A strict-correlation bound on the ground state of four electrons hopping on 11 sites of a Lieb lattice

A finite lattice model has four spin-½ electrons, at most two per site. The sites are A (1,0), B (1,1), C (2,1), D (1,2), E (0,3), F (1,3), G (2,3), H (3,3), J (1,4), K (1,5), L (2,5):

    A
    B C
    D
  E F G H
    J
    K L

The Coulomb pair energy 60/r is rounded to w = 60, 42, 30, 27, 21, 20, 19, 17, 15, 15, 12, 12 at squared distances r² = 1, 2, 4, 5, 8, 9, 10, 13, 16, 17, 25, 26. A pair on one site has w = 180. A trap 3r² around F gives the rounded site energies v = A 27, B 12, C 15, D 3, E 3, F 0, G 3, H 12, J 3, K 12, L 15. With n_i counting the particles on site i, the Hamiltonian is Ĥ = T + Σ v_i n_i + W, where W is the total repulsion and T hops with amplitude −t = −15 along the bonds AB, BC, BD, DF, EF, FG, FJ, GH, JK, KL. E₀ is its lowest eigenvalue.

Bounds are rounded outwards (lower ones down, upper ones up). Gaps come from the printed numbers.

The pair energies are
    A   B   C   D   E   F   G   H   J   K   L
A 180  60  42  30  19  20  19  17  15  12  12
B     180  60  60  27  30  27  21  20  15  15
C         180  42  21  27  30  27  19  15  15
D             180  42  60  42  27  30  20  19
E                 180  60  30  20  42  27  21
F                     180  60  30  60  30  27
G                         180  60  42  27  30
H                             180  27  21  27
J                                 180  60  42
K                                     180  60
L                                         180

Upper bounds. Without hopping, a best configuration (list of occupied sites) is AEHK, with repulsion 19 + 17 + 12 + 20 + 27 + 21 = 116 and site energy 54, so E₀ ≤ 170. A trial vector from diagonalizing 3025 states of least |S_z| gives E₀ ≤ 104.85, with ⟨n⟩ = A 0.28, B 0.51, C 0.16, D 0.11, E 0.55, F 0.36, G 0.30, H 0.69, J 0.13, K 0.58, L 0.34 (rounding makes them total 4.01). Gaps are relative to the 65.15 that hopping gains.

Lower bounds. For any potential u, Ĥ = (T + Σ (v_i + u_i) n_i) + (W − Σ u_i n_i). The first part describes free fermions, and is at least the sum of its lowest filled levels, which are rounded down here. The second is classical, and is at least its minimum over the 880 configurations.
1. Take u = 0. The filled levels sum to −2·30.85 − 2·13.43 = −88.56. The classical minimum is 116, at AEHK (tied with AEHL). So E₀ ≥ 27.44 (gap 119%).
2. Take u = −v, which leaves bare hopping. The filled levels sum to −2·33.74 − 2·24.65 = −116.78. The classical minimum is 116 + 54 = 170, at AEHK (tied with BEHK). So E₀ ≥ 53.22 (gap 79%).
3. Take the mean field of the trial occupations, Σ_{j≠i} w_ij ⟨n_j⟩ + 90⟨n_i⟩, rounded and shifted: u = (0, 30, 13, 40, 35, 56, 52, 36, 43, 30, 21). The filled levels sum to 2·8.90 + 2·16.42 = 50.64. The classical minimum is 147 − 152 = −5, at BFHK. So E₀ ≥ 45.64 (gap 91%).
4. Maximize over u, which is Kohn–Sham theory with the strictly correlated functional, and round: u = (0, 21, 18, 34, 16, 42, 34, 2, 35, 13, 10). The filled levels sum to 2·0.17 + 2·6.17 = 12.68. The classical minimum is 150 − 81 = 69, at ADGK (tied with ADJL, BEGK, BEGL, BFHK, CEGK and CEGL). So E₀ ≥ 81.68 (gap 36%).

Before u is rounded, mixtures of the free ground states and of the classical minima share one density, A 0.28, B 0.56, C 0.16, D 0.28, E 0.28, F 0.44, G 0.28, H 0.44, J 0.28, K 0.64, L 0.36 (uncertified). The gap of 23.17 has two sources: the trial vector lies 10.65 above step 4's sum of levels and 12.52 above its classical minimum. Eight of the vector's likeliest configurations are
configuration | repulsion W | Σu | W − Σu above its minimum | probability
BEHK | 27 + 21 + 15 + 20 + 27 + 21 = 131 | 52 | 10 | 0.104
BFHK | 30 + 21 + 15 + 30 + 30 + 21 = 147 | 78 | 0 | 0.080
BEHL | 27 + 21 + 15 + 20 + 21 + 27 = 131 | 49 | 13 | 0.058
BEGK | 27 + 27 + 15 + 30 + 27 + 27 = 153 | 84 | 0 | 0.050
AEHK | 19 + 17 + 12 + 20 + 27 + 21 = 116 | 31 | 16 | 0.048
AFHK | 20 + 17 + 12 + 30 + 30 + 21 = 130 | 57 | 4 | 0.043
BFHL | 30 + 21 + 15 + 30 + 27 + 27 = 150 | 75 | 6 | 0.043
CEHK | 21 + 27 + 15 + 20 + 27 + 21 = 131 | 49 | 13 | 0.033

Changing the hopping, with u optimized anew and each gap relative to that hopping's gain:
t | E₀ ≥, with u = 0 | E₀ ≥, best u | E₀ ≤ | gap
1 | 119.7 | 168.138 | 168.310 | 10%
3 | 110.3 | 160.33 | 162.35 | 26%
10 | 64.4 | 116.68 | 131.61 | 39%
15 | 27.4 | 81.68 | 104.85 | 36%
30 | −87.2 | −25.56 | 12.18 | 24%
100 | −630.4 | −554.55 | −492.88 | 9.3%